Keeping one direction of a positive remainder for an inverse-square-plus-linear potential in four dimensions

(a) A particle in four dimensions has H = −∇² + V with V = r/4 + 3/r² (ħ²/2m = 1). E₀ is its lowest energy. Compare V with a solvable potential, then improve that bound by the Cauchy–Schwarz inequality.
(b) A particle in four dimensions has H = −∇² + V with V = r/4 + 5/r² (ħ²/2m = 1). E₀ is its lowest energy with angular momentum ℓ = 1. The rest is as in (a).
(c) A particle in four dimensions has H = −∇² + V with V = r/4 + 9/r² (ħ²/2m = 1). E₀ is its lowest energy with angular momentum ℓ = 3. The rest is as in (a).

Bounds are rounded outwards (lower ones down, upper ones up). Percentages come from the rounded numbers as printed.

(a) The ground state has no node, so work among radial states. Here ∇²ψ = ψ″ + 3ψ′/r, with weight r³.

With the Kratzer potential V₀ = 3/r² − 15/(4r), H₀ has levels eₙ = −225/(16(2n + 5)²). It has φ = r e^(−3r/4) at energy e₀ = −9/16 and a gap Δ = 27/98 above it. The remainder P = V − V₀ − 15/8 is nonnegative,
  r(V − V₀ − 15/8) = r²/4 − 15r/8 + 15/4 = (15/64)(r − 4)² + r²/64 ≥ 0
and dropping it gives E₀ ≥ −9/16 + 15/8 = 21/16.

Keep instead P ≥ |Pφ⟩⟨Pφ|/⟨P⟩ and H₀ ≥ e₀ + Δ(1 − |φ⟩⟨φ|). Their sum exceeds e₀ by at least the lower eigenvalue δ of a 2 × 2 matrix on the span of φ and Pφ, with trace Δ + ⟨P²⟩/⟨P⟩ and determinant Δ⟨P⟩. Averaging over the normalized φ², ⟨rⁿ⁺¹⟩/⟨rⁿ⟩ = 2(n + 6)/3, so ⟨1/r²⟩ = 9/80, ⟨1/r⟩ = 3/10, ⟨r⟩ = 4 and ⟨r²⟩ = 56/3. Then
  ⟨P⟩ = ⟨r/4 − 15/8 + 15/(4r)⟩ = 1 − 15/8 + 9/8 = 1/4
  ⟨P²⟩ = ⟨r²/16 − 15r/16 + 345/64 − 225/(16r) + 225/(16r²)⟩ = 7/6 − 15/4 + 345/64 − 135/32 + 405/256 = 131/768
  trace = 27/98 + (131/768)/(1/4) = 9011/9408 and determinant = 27/392
so E₀ ≥ 21/16 + δ = 21/16 + 9011/18816 − √((9011/18816)² − 27/392) > 1.3908. From above, φ itself gives E₀ ≤ 21/16 + 1/4 = 25/16 = 1.5625.

The state ψ = r e^(−a²r²/2) has ⟨rⁿ⁺²⟩/⟨rⁿ⟩ = (n + 6)/(2a²) and ⟨r⟩ = 15√π/(16a), and kinetic energy 3a²/2. So ⟨H⟩ = 3a²/2 + 15√π/(64a) + 3a²/2, which has a minimum near a = 0.411, and a = 2/5 gives E₀ ≤ 6/25 + 75√π/128 + 6/25 = 12/25 + 75√π/128 < 1.5186.

So 1.3908 ≤ E₀ ≤ 1.5186, a gap of 30% of the zero-point energy (0.433). Numerically (uncertified) E₀ ≈ 1.51498. On the same scale the lower bounds 1.3125 and 1.3908 miss it by 47% and 29%, and the upper bounds 1.5625 and 1.5186 by 11% and 0.84%. The projection recovers 39% of what dropping P lost.

(b) Writing ψ = rYf(r), with Y a spherical harmonic, makes f a radial function in 6 dimensions, with ∇²f = f″ + 5f′/r and weight r⁵.

With the Kratzer potential V₀ = 5/r² − 21/(4r), H₀ has levels eₙ = −441/(16(2n + 7)²). It has φ = r e^(−3r/4) at energy e₀ = −9/16 and a gap Δ = 2/9 above it. The remainder P = V − V₀ − 9/4 is nonnegative,
  r(V − V₀ − 9/4) = r²/4 − 9r/4 + 21/4 = (1/4)(r − 9/2)² + 3/16 ≥ 0
and dropping it gives E₀ ≥ −9/16 + 9/4 = 27/16.

Averaging over the normalized φ², ⟨rⁿ⁺¹⟩/⟨rⁿ⟩ = 2(n + 8)/3, so ⟨1/r²⟩ = 3/56, ⟨1/r⟩ = 3/14, ⟨r⟩ = 16/3 and ⟨r²⟩ = 32. Then
  ⟨P⟩ = ⟨r/4 − 9/4 + 21/(4r)⟩ = 4/3 − 9/4 + 9/8 = 5/24
  ⟨P²⟩ = ⟨r²/16 − 9r/8 + 123/16 − 189/(8r) + 441/(16r²)⟩ = 2 − 6 + 123/16 − 81/16 + 189/128 = 13/128
  trace = 2/9 + (13/128)/(5/24) = 511/720 and determinant = 5/108
so E₀ ≥ 27/16 + δ = 27/16 + 511/1440 − √((511/1440)² − 5/108) > 1.7601. From above, φ itself gives E₀ ≤ 27/16 + 5/24 = 91/48 < 1.8959.

The state f = r e^(−a²r²/2) has ⟨rⁿ⁺²⟩/⟨rⁿ⟩ = (n + 8)/(2a²) and ⟨r⟩ = 35√π/(32a), and kinetic energy 7a²/3. So ⟨H⟩ = 7a²/3 + 35√π/(128a) + 5a²/3, which has a minimum near a = 0.393, and a = 2/5 gives E₀ ≤ 28/75 + 175√π/256 + 4/15 < 1.8517.

So 1.7601 ≤ E₀ ≤ 1.8517, a gap of 16% of the height above the bottom of the well (0.566). Numerically (uncertified) E₀ ≈ 1.84859. On the same scale the lower bounds 1.6875 and 1.7601 miss it by 28% and 16%, and the upper bounds 1.8959 and 1.8517 by 8.4% and 0.55%. The projection recovers 45% of what dropping P lost.

(c) Writing ψ = r³Yf(r), with Y a spherical harmonic, makes f a radial function in 10 dimensions, with ∇²f = f″ + 9f′/r and weight r⁹.

With the Kratzer potential V₀ = 9/r² − 11/r, H₀ has levels eₙ = −121/(2n + 11)². It has φ = r e^(−r) at energy e₀ = −1 and a gap Δ = 48/169 above it. The remainder P = V − V₀ − 53/16 is nonnegative,
  r(V − V₀ − 53/16) = r²/4 − 53r/16 + 11 = (1/4)(r − 53/8)² + 7/256 ≥ 0
and dropping it gives E₀ ≥ −1 + 53/16 = 37/16.

Averaging over the normalized φ², ⟨rⁿ⁺¹⟩/⟨rⁿ⟩ = (n + 12)/2, so ⟨1/r²⟩ = 2/55, ⟨1/r⟩ = 2/11, ⟨r⟩ = 6 and ⟨r²⟩ = 39. Then
  ⟨P⟩ = ⟨r/4 − 53/16 + 11/r⟩ = 3/2 − 53/16 + 2 = 3/16
  ⟨P²⟩ = ⟨r²/16 − 53r/32 + 4217/256 − 583/(8r) + 121/r²⟩ = 39/16 − 159/16 + 4217/256 − 53/4 + 22/5 = 157/1280
  trace = 48/169 + (157/1280)/(3/16) = 38053/40560 and determinant = 9/169
so E₀ ≥ 37/16 + δ = 37/16 + 38053/81120 − √((38053/81120)² − 9/169) > 2.3731. From above, φ itself gives E₀ ≤ 37/16 + 3/16 = 5/2 = 2.5.

The state f = r e^(−a²r²/2) has ⟨rⁿ⁺²⟩/⟨rⁿ⟩ = (n + 12)/(2a²) and ⟨r⟩ = 693√π/(512a), and kinetic energy 21a²/5. So ⟨H⟩ = 21a²/5 + 693√π/(2048a) + 9a²/5, which has a minimum near a = 0.368, and a = 3/8 gives E₀ ≤ 189/320 + 231√π/256 + 81/320 < 2.4432.

So 2.3731 ≤ E₀ ≤ 2.4432, a gap of 8.0% of the height above the bottom of the well (0.880). Numerically (uncertified) E₀ ≈ 2.44010. On the same scale the lower bounds 2.3125 and 2.3731 miss it by 15% and 7.6%, and the upper bounds 2.5000 and 2.4432 by 6.8% and 0.35%. The projection recovers 47% of what dropping P lost.